A rank-one comparison for the transverse-field Ising model on a graph of six sites and seven bonds

Each site has a spin ½ with Pauli matrices X, Y, Z, and a string is a product of these. Enclose the lowest eigenvalue E₀ of
  (a) H = −Z₁Z₂ − Z₁Z₃ − Z₂Z₃ + Z₃Z₄ + Z₃Z₅ + Z₄Z₅ + Z₅Z₆ − 4X₁ − 4X₂ − 3X₃ − 3X₄ − 4X₅ − 3X₆
  (b) H = Z₁Z₂ + 2Z₁Z₃ + 2Z₂Z₃ + 2Z₃Z₄ + 2Z₃Z₅ + 2Z₄Z₅ + 2Z₅Z₆ − 4X₁ − 4X₂ − 5X₃ − 4X₄ − 4X₅ − 4X₆
  (c) H = 2Z₁Z₂ + Z₁Z₃ + Z₂Z₃ + 2Z₃Z₄ + 2Z₃Z₅ + 2Z₄Z₅ + Z₅Z₆ − 6X₁ − 6X₂ − 6X₃ − 5X₄ − 6X₅ − 6X₆

Bounds, including intermediate ones, are rounded outwards (lower ones down, upper ones up). Percentages come from the rounded numbers as printed.

(a) Write H = T + V, with T the field. Flipping all spins changes neither. In the Z basis and in binary order from all up, with the first spin kept up, V = 1, −1, −5, −3, −3, −5, −5, −3, 1, −1, −1, 1, 1, −1, 3, 5, 5, 3, −1, 1, 1, −1, −1, 1, 1, −1, −1, 1, 1, −1, 3, 5. Adding the two minima gives E₀ ≥ −21 − 5 = −26.

By Perron–Frobenius the ground state is even under that flip, and an even excitation of T's ground state φ reverses at least two X's. In the even sector, T's lowest level is −21 and its next is Δ = 2(3 + 3) = 12 higher, so there T ≥ −9 − 12|φ⟩⟨φ|. With D = V + 12.61, this gives H + 21.61 ≥ D − Δ|φ⟩⟨φ|. As D is positive, the right side is nonnegative just when ⟨φ|D⁻¹|φ⟩ ≤ 1/Δ, and φ weights all configurations equally. Counting equal values of V together, 32⟨φ|D⁻¹|φ⟩ is
  3/7.61 + 3/9.61 + 10/11.61 + 10/13.61 + 3/15.61 + 3/17.61 ≤ 2.6651 ≤ 32/12,
which proves E₀ ≥ −21.61.

For an upper bound, take these blocks side by side (unnormalized, with Z = 1 on ↑):
  4|↑↑↑⟩ + 3|↑↑↓⟩ + 3|↑↓↑⟩ + 3|↑↓↓⟩ + 3|↓↑↑⟩ + 3|↓↑↓⟩ + 3|↓↓↑⟩ + 4|↓↓↓⟩ on sites 1, 2 and 3, with ⟨X₁⟩ = ⟨X₂⟩ = ⟨X₃⟩ = 42/43, ⟨Z₃⟩ = 0, ⟨Z₁Z₂⟩ = ⟨Z₁Z₃⟩ = ⟨Z₂Z₃⟩ = 7/43
  5|↑↑↑⟩ + 6|↑↑↓⟩ + 7|↑↓↑⟩ + 6|↑↓↓⟩ + 6|↓↑↑⟩ + 7|↓↑↓⟩ + 6|↓↓↑⟩ + 5|↓↓↓⟩ on sites 4, 5 and 6, with ⟨X₄⟩ = ⟨X₆⟩ = 72/73, ⟨Z₄⟩ = ⟨Z₅⟩ = 0, ⟨X₅⟩ = 71/73, ⟨Z₄Z₅⟩ = ⟨Z₅Z₆⟩ = −12/73
A term's mean is the product of its parts' means in the blocks. This gives ⟨H⟩ = −7/43 − 7/43 − 7/43 − 12/73 − 12/73 − 4·(42/43) − 4·(42/43) − 3·(42/43) − 3·(72/73) − 4·(71/73) − 3·(72/73) ≤ −21.3695.

Hence −21.61 ≤ E₀ ≤ −21.3695, a gap of 65% of the trial energy's depth below the lowest level of the field alone (at −21). Numerically (uncertified) E₀ ≈ −21.5026, so the upper bound has 55% of the slack.

(b) Now V = 13, 9, 1, 5, 5, 1, 1, 5, −3, −7, −7, −3, −3, −7, 1, 5, 7, 3, −5, −1, −1, −5, −5, −1, −1, −5, −5, −1, −1, −5, 3, 7. Adding the two minima gives E₀ ≥ −25 − 7 = −32.

In the even sector, T's lowest level is −25 and its next is Δ = 2(4 + 4) = 16 higher, so there T ≥ −9 − 16|φ⟩⟨φ|. With D = V + 17.35, this gives H + 26.35 ≥ D − Δ|φ⟩⟨φ|. Then 32⟨φ|D⁻¹|φ⟩ is
  3/10.35 + 6/12.35 + 3/14.35 + 6/16.35 + 4/18.35 + 2/20.35 + 4/22.35 + 2/24.35 + 1/26.35 + 1/30.35 ≤ 2.0000 ≤ 32/16,
which proves E₀ ≥ −26.35.

For an upper bound, take these blocks side by side:
  2|↑↑↑⟩ + 3|↑↑↓⟩ + 3|↑↓↑⟩ + 3|↑↓↓⟩ + 3|↓↑↑⟩ + 3|↓↑↓⟩ + 3|↓↓↑⟩ + 2|↓↓↓⟩ on sites 1, 2 and 3, with ⟨X₁⟩ = ⟨X₂⟩ = ⟨X₃⟩ = 30/31, ⟨Z₃⟩ = 0, ⟨Z₁Z₂⟩ = ⟨Z₁Z₃⟩ = ⟨Z₂Z₃⟩ = −5/31
  3|↑↑↑⟩ + 4|↑↑↓⟩ + 5|↑↓↑⟩ + 4|↑↓↓⟩ + 4|↓↑↑⟩ + 5|↓↑↓⟩ + 4|↓↓↑⟩ + 3|↓↓↓⟩ on sites 4, 5 and 6, with ⟨X₄⟩ = ⟨X₆⟩ = 32/33, ⟨Z₄⟩ = ⟨Z₅⟩ = 0, ⟨X₅⟩ = 31/33, ⟨Z₄Z₅⟩ = ⟨Z₅Z₆⟩ = −8/33
This gives ⟨H⟩ = −5/31 + 2·(−5/31) + 2·(−5/31) + 2·(−8/33) + 2·(−8/33) − 4·(30/31) − 4·(30/31) − 5·(30/31) − 4·(32/33) − 4·(31/33) − 4·(32/33) ≤ −25.8719.

Hence −26.35 ≤ E₀ ≤ −25.8719, a gap of 55% of the trial energy's depth below the lowest level of the field alone (at −25). Numerically E₀ ≈ −26.2492, so the upper bound has 79% of the slack.

(c) Now V = 11, 9, 1, 3, 3, 1, 1, 3, −1, −3, −3, −1, −1, −3, 5, 7, 5, 3, −5, −3, −3, −5, −5, −3, −3, −5, −5, −3, −3, −5, 3, 5. Adding the two minima gives E₀ ≥ −35 − 5 = −40.

In the even sector, T's lowest level is −35 and its next is Δ = 2(5 + 6) = 22 higher, so there T ≥ −13 − 22|φ⟩⟨φ|. With D = V + 22.76, this gives H + 35.76 ≥ D − Δ|φ⟩⟨φ|. Then 32⟨φ|D⁻¹|φ⟩ is
  6/17.76 + 9/19.76 + 3/21.76 + 3/23.76 + 5/25.76 + 3/27.76 + 1/29.76 + 1/31.76 + 1/33.76 ≤ 1.4544 ≤ 32/22,
which proves E₀ ≥ −35.76.

For an upper bound, take these blocks side by side:
  4|↑↑⟩ + 5|↑↓⟩ + 5|↓↑⟩ + 4|↓↓⟩ on sites 1 and 2, with ⟨X₁⟩ = ⟨X₂⟩ = 40/41, ⟨Z₁⟩ = ⟨Z₂⟩ = 0, ⟨Z₁Z₂⟩ = −9/41
  3|↑↑↑⟩ + 4|↑↑↓⟩ + 4|↑↓↑⟩ + 4|↑↓↓⟩ + 4|↓↑↑⟩ + 4|↓↑↓⟩ + 4|↓↓↑⟩ + 3|↓↓↓⟩ on sites 3, 4 and 5, with ⟨X₃⟩ = ⟨X₄⟩ = ⟨X₅⟩ = 56/57, ⟨Z₃⟩ = ⟨Z₅⟩ = 0, ⟨Z₃Z₄⟩ = ⟨Z₃Z₅⟩ = ⟨Z₄Z₅⟩ = −7/57
  |↑⟩ + |↓⟩ on site 6, with ⟨X₆⟩ = 1, ⟨Z₆⟩ = 0
This gives ⟨H⟩ = 2·(−9/41) + 2·(−7/57) + 2·(−7/57) + 2·(−7/57) − 6·(40/41) − 6·(40/41) − 6·(56/57) − 5·(56/57) − 6·(56/57) − 6 ≤ −35.5849.

Hence −35.76 ≤ E₀ ≤ −35.5849, a gap of 30% of the trial energy's depth below the lowest level of the field alone (at −35). Numerically E₀ ≈ −35.7164, so the upper bound has 75% of the slack.